Energy bounds for the spin-½ transverse-field Ising chain with bonds from the substitution A → AB, B → AAA

An infinite chain has spins Sₙ of length ½ (ħ = 1). A bond of type A adds −0.5 SˣₙSˣₙ₊₁ to H, and one of type B adds −SˣₙSˣₙ₊₁. Each site adds −0.25 Sᶻₙ. The letters are those of the infinite word that A → AB, B → AAA generates. Bound the ground-state energy per site, e.

Bounds are rounded outwards (lower ones down, upper ones up). Gaps come from the printed bounds.

The word begins ABAAAABABABABAAAABAAAABA. The letter counts transform by [[1, 3], [1, 0]], with leading eigenvalue (1 + √13)/2, so A and B have frequencies (5 − √13)/2 and (−3 + √13)/2. Counting longer words in the substituted ones gives theirs likewise. Share each term equally among the windows of three spins that hold it. H is the sum of the windows' operators, so e is at least the mean of their lowest levels.

bonds | frequency | operator | lowest level
AA | 4 − √13 | −0.25 Sˣ₁Sˣ₂ − 0.25 Sˣ₂Sˣ₃ − (1/12) Sᶻ₁ − (1/12) Sᶻ₂ − (1/12) Sᶻ₃ | −0.16977
AB | (−3 + √13)/2 | −0.25 Sˣ₁Sˣ₂ − 0.5 Sˣ₂Sˣ₃ − (1/12) Sᶻ₁ − (1/12) Sᶻ₂ − (1/12) Sᶻ₃ | −0.21917
BA | (−3 + √13)/2 | −0.5 Sˣ₁Sˣ₂ − 0.25 Sˣ₂Sˣ₃ − (1/12) Sᶻ₁ − (1/12) Sᶻ₂ − (1/12) Sᶻ₃ | −0.21917

So e ≥ −0.1997.

On four spins equal shares give −0.1966. Shares may depend on the word, if they still add up along the chain. These optimized and rounded ones do better:

bonds | frequency | operator | lowest level
AAA | (8 − 2√13)/3 | −0.12 Sˣ₁Sˣ₂ − 0.26 Sˣ₂Sˣ₃ − 0.12 Sˣ₃Sˣ₄ − 0.02 Sᶻ₁ − 0.1 Sᶻ₂ − 0.12 Sᶻ₃ − 0.01 Sᶻ₄ | −0.1635
AAB | (4 − √13)/3 | −0.12 Sˣ₁Sˣ₂ − 0.36 Sˣ₂Sˣ₃ − 0.48 Sˣ₃Sˣ₄ − 0.02 Sᶻ₁ − 0.12 Sᶻ₂ − 0.16 Sᶻ₃ − 0.07 Sᶻ₄ | −0.2837
ABA | (−3 + √13)/2 | −0.02 Sˣ₁Sˣ₂ − 0.04 Sˣ₂Sˣ₃ − 0.02 Sˣ₃Sˣ₄ − 0.02 Sᶻ₂ − 0.01 Sᶻ₄ | −0.0251
BAA | (4 − √13)/3 | −0.48 Sˣ₁Sˣ₂ − 0.36 Sˣ₂Sˣ₃ − 0.12 Sˣ₃Sˣ₄ − 0.06 Sᶻ₁ − 0.16 Sᶻ₂ − 0.12 Sᶻ₃ − 0.01 Sᶻ₄ | −0.2784
BAB | (−17 + 5√13)/6 | −0.48 Sˣ₁Sˣ₂ − 0.46 Sˣ₂Sˣ₃ − 0.48 Sˣ₃Sˣ₄ − 0.06 Sᶻ₁ − 0.18 Sᶻ₂ − 0.16 Sᶻ₃ − 0.07 Sᶻ₄ | −0.4003

So e ≥ −0.1931.

From above, cut the chain into blocks in symmetrized ground states, so that cut bonds average to zero. For example, open blocks have ground energies −0.280 for A, −0.354 for B, −0.595 for AAA, −0.675 for AAB, −0.679 for ABA and −0.757 for BAB. Optimized cuts give e ≤ −0.160 for blocks of up to 2 spins, −0.172 for 4, −0.176 for 6, −0.179 for 8, −0.1819 for 10, −0.1831 for 12 and −0.1836 for 14. With up to six, the main blocks are BABAA (34% of the spins), ABA (20%) and ABAB (16%). After 8 substitutions A and B become blocks of 725 and 942 spins that tile the chain with the frequencies of A and B. On them, matrix-product states of bond dimension 16 have energies of at most −136.74 and −178.51, so the mean energy over the mean length gives e ≤ −0.1889.

In the optimized lower bounds below, each window may pass to the next any operator on their common spins, which can beat the shares printed above. A gap is the distance to −0.1889, as a fraction of |e| ≈ 0.1889.

spins | words | equal shares | gap | optimized | gap | time
3 | 3 | −0.1997 | 5.7% | −0.1959 | 3.7% | 0.08 s
4 | 5 | −0.1966 | 4.1% | −0.1924 | 1.9% | 0.2 s
5 | 7 | −0.1948 | 3.1% | −0.1909 | 1.1% | 0.4 s
6 | 9 | −0.1938 | 2.6% | −0.1901 | 0.64% | 2 s

Hence −0.1901 ≤ e ≤ −0.1889. The lower bound comes from the optimized windows of six spins in this table, by a separate certificate that is not printed.